Which solvable potential comes closest to the Gaussian-screened Coulomb potential?

In the continuum in three dimensions, H = −½∇² + V(r) in atomic units, with V(r) = −e^(−0.001r²)/r. With n radial nodes, bound the levels (n = 0, ℓ = 0), (n = 0, ℓ = 1), (n = 0, ℓ = 2) and (n = 2, ℓ = 0) by pointwise comparison with solvable potentials. Errors, in brackets, are relative to the binding energy.

Bounds are rounded outwards (lower ones down, upper ones up). Errors and the gap come from the printed numbers.

Let U be V plus the centrifugal term. If U − W ≥ c everywhere, min–max puts each level above c plus W's level, and U − W ≤ c puts it below. Each c is proved in interval arithmetic, for rounded parameters. Only some of the forms tried are listed. On each side the last is the best, leaving aside any that barely improves on a simpler one. Errors are measured from the middle of the node count's interval.

For n = 0, ℓ = 0, U = −e^(−0.001r²)/r, and a validated node count gives −0.4985053 < E < −0.4985052.
- The Coulomb form, W = ½[s(s − 1)/r² − b/r], has the level ½[−b²/(2n + 2s)²]. With s = 1 and b = 2: W = −1/r and U − W ≥ 0, tightest at r = 0 and ∞. Adding ½[−(2/2)²] ≈ −0.50000 gives E ≥ −0.5000 (0.30%).
- From below, the search found no gain, after rounding, from moving s away from 1 in the Coulomb form.
- Coulomb, with s = 1 and b = 2: W = −1/r and U − W ≤ 0.0202, tightest at r ≈ 35. Adding ½[−(2/2)²] ≈ −0.5000 gives E ≤ −0.479 (3.9%).
- Kratzer, with s = 1.01 and b = 2.04: W = 0.00505/r² − 1.02/r and U − W ≤ 0.02075, tightest at r ≈ 0.51 and 35. Adding ½[−(2.04/2.02)²] ≈ −0.50995 gives E ≤ −0.4892 (1.9%).
- The trigonometric Rosen–Morse form, W = ½[s(s − 1)α²/sin²(αr) − bα cot(αr)], has the level ½[−b²/(2n + 2s)² + α²(n + s)²] inside a wall at π/α. With α = 0.055, s = 1 and b = 2: W = −0.055 cot(0.055r) and U − W ≤ 0, tightest at r = 0. Adding ½[0.055² − (2/2)²] ≈ −0.4984875 gives E ≤ −0.498487 (0.0037%).
The gap is 0.30%. This is how far the two best curves lie from U:
r | 0.28 | 0.66 | 1.3 | 2.4 | 3.7
probability inside r | 2% | 15% | 48% | 86% | 98%
Coulomb, below | 0.00028 | 0.00066 | 0.00130 | 0.00239 | 0.00367
trigonometric Rosen–Morse, above | 2×10⁻⁶ | 0.00001 | 0.00001 | 0.00003 | 0.00007

For n = 0, ℓ = 1, U = −e^(−0.001r²)/r + 1/r², and a validated node count gives −0.120153 < E < −0.120152.
- Coulomb, with s = 2 and b = 2: W = 1/r² − 1/r and U − W ≥ 0, tightest at r = 0 and ∞. Adding ½[−(2/4)²] ≈ −0.12500 gives E ≥ −0.1250 (4.0%).
- Kratzer, with s = 1.96 and b = 1.94: W = 0.9408/r² − 0.97/r and U − W ≥ −0.00044, tightest at r ≈ 3.0. Adding ½[−(1.94/3.92)²] ≈ −0.122462 gives E ≥ −0.1230 (2.4%).
- The Eckart form, W = ½[s(s − 1)α²/sinh²(αr) − bα coth(αr)], has the level ½[−b²/(2n + 2s)² − α²(n + s)²] if b > 2α(n + s)². With α = 0.0077, s = 2 and b = 2.03: W = 0.00005929/sinh²(0.0077r) − 0.0078155 coth(0.0077r) and U − W ≥ 0.007814, tightest at r ≈ 3.9 and ∞. Adding ½[−(2.03/4)² − 0.0154²] ≈ −0.128897 gives E ≥ −0.12109 (0.78%).
- Coulomb, with s = 2 and b = 2: W = 1/r² − 1/r and U − W ≤ 0.0202, tightest at r ≈ 35. Adding ½[−(2/4)²] ≈ −0.1250 gives E ≤ −0.104 (13%).
- Kratzer, with s = 2.1 and b = 2.23: W = 1.155/r² − 1.115/r and U − W ≤ 0.02412, tightest at r ≈ 2.9. Adding ½[−(2.23/4.2)²] ≈ −0.14096 gives E ≤ −0.1168 (2.8%).
- Trigonometric Rosen–Morse, with α = 0.052, s = 2 and b = 2: W = 0.002704/sin²(0.052r) − 0.052 cot(0.052r) and U − W ≤ −0.000459, tightest at r ≈ 6.8. Adding ½[0.104² − (2/4)²] ≈ −0.119592 gives E ≤ −0.12005 (0.085%).

For n = 0, ℓ = 2, U = −e^(−0.001r²)/r + 3/r², and a validated node count gives −0.046141 < E < −0.046140.
- Eckart, with α = 0.016, s = 3 and b = 2.13: W = 0.000768/sinh²(0.016r) − 0.01704 coth(0.016r) and U − W ≥ 0.01685, tightest at r ≈ 8.1. Adding ½[−(2.13/6)² − 0.048²] ≈ −0.06416 gives E ≥ −0.0474 (2.7%).
- Kratzer, with s = 3.25 and b = 2.47: W = 3.65625/r² − 1.235/r and U − W ≤ 0.027013, tightest at r ≈ 6.9 and 27. Adding ½[−(2.47/6.5)²] ≈ −0.072200 gives E ≤ −0.04518 (2.1%).
- Trigonometric Rosen–Morse, with α = 0.042, s = 3.02 and b = 2.06: W = 0.0053805528/sin²(0.042r) − 0.04326 cot(0.042r) and U − W ≤ 0.004108, tightest at r ≈ 4.3. Adding ½[0.12684² − (2.06/6.04)²] ≈ −0.050117 gives E ≤ −0.04600 (0.30%).

For n = 2, ℓ = 0, U = −e^(−0.001r²)/r, and a validated node count gives −0.043891 < E < −0.043890.
- Coulomb, with s = 1 and b = 2: W = −1/r and U − W ≥ 0, tightest at r = 0 and ∞. Adding ½[−(2/6)²] ≈ −0.05556 gives E ≥ −0.0556 (27%).
- Eckart, with α = 0.015, s = 1 and b = 2.12: W = −0.0159 coth(0.015r) and U − W ≥ 0.01587, tightest at r ≈ 7.8 and ∞. Adding ½[−(2.12/6)² − 0.045²] ≈ −0.06343 gives E ≥ −0.0476 (8.5%).
- Coulomb, with s = 1 and b = 2: W = −1/r and U − W ≤ 0.02019, tightest at r ≈ 35. Adding ½[−(2/6)²] ≈ −0.05556 gives E ≤ −0.0353 (20%).
- Kratzer, with s = 1.06 and b = 2.1: W = 0.0318/r² − 1.05/r and U − W ≤ 0.0216, tightest at r ≈ 1.3 and 34. Adding ½[−(2.1/6.12)²] ≈ −0.05887 gives E ≤ −0.0372 (15%).
- Trigonometric Rosen–Morse, with α = 0.046, s = 1 and b = 2: W = −0.046 cot(0.046r) and U − W ≤ 0.002567, tightest at r ≈ 13. Adding ½[0.138² − (2/6)²] ≈ −0.046034 gives E ≤ −0.04346 (0.98%).

By these comparisons, the step from (n = 0, ℓ = 2) up to (n = 2, ℓ = 0) is between −0.0016 and 0.0040, which leaves their order open.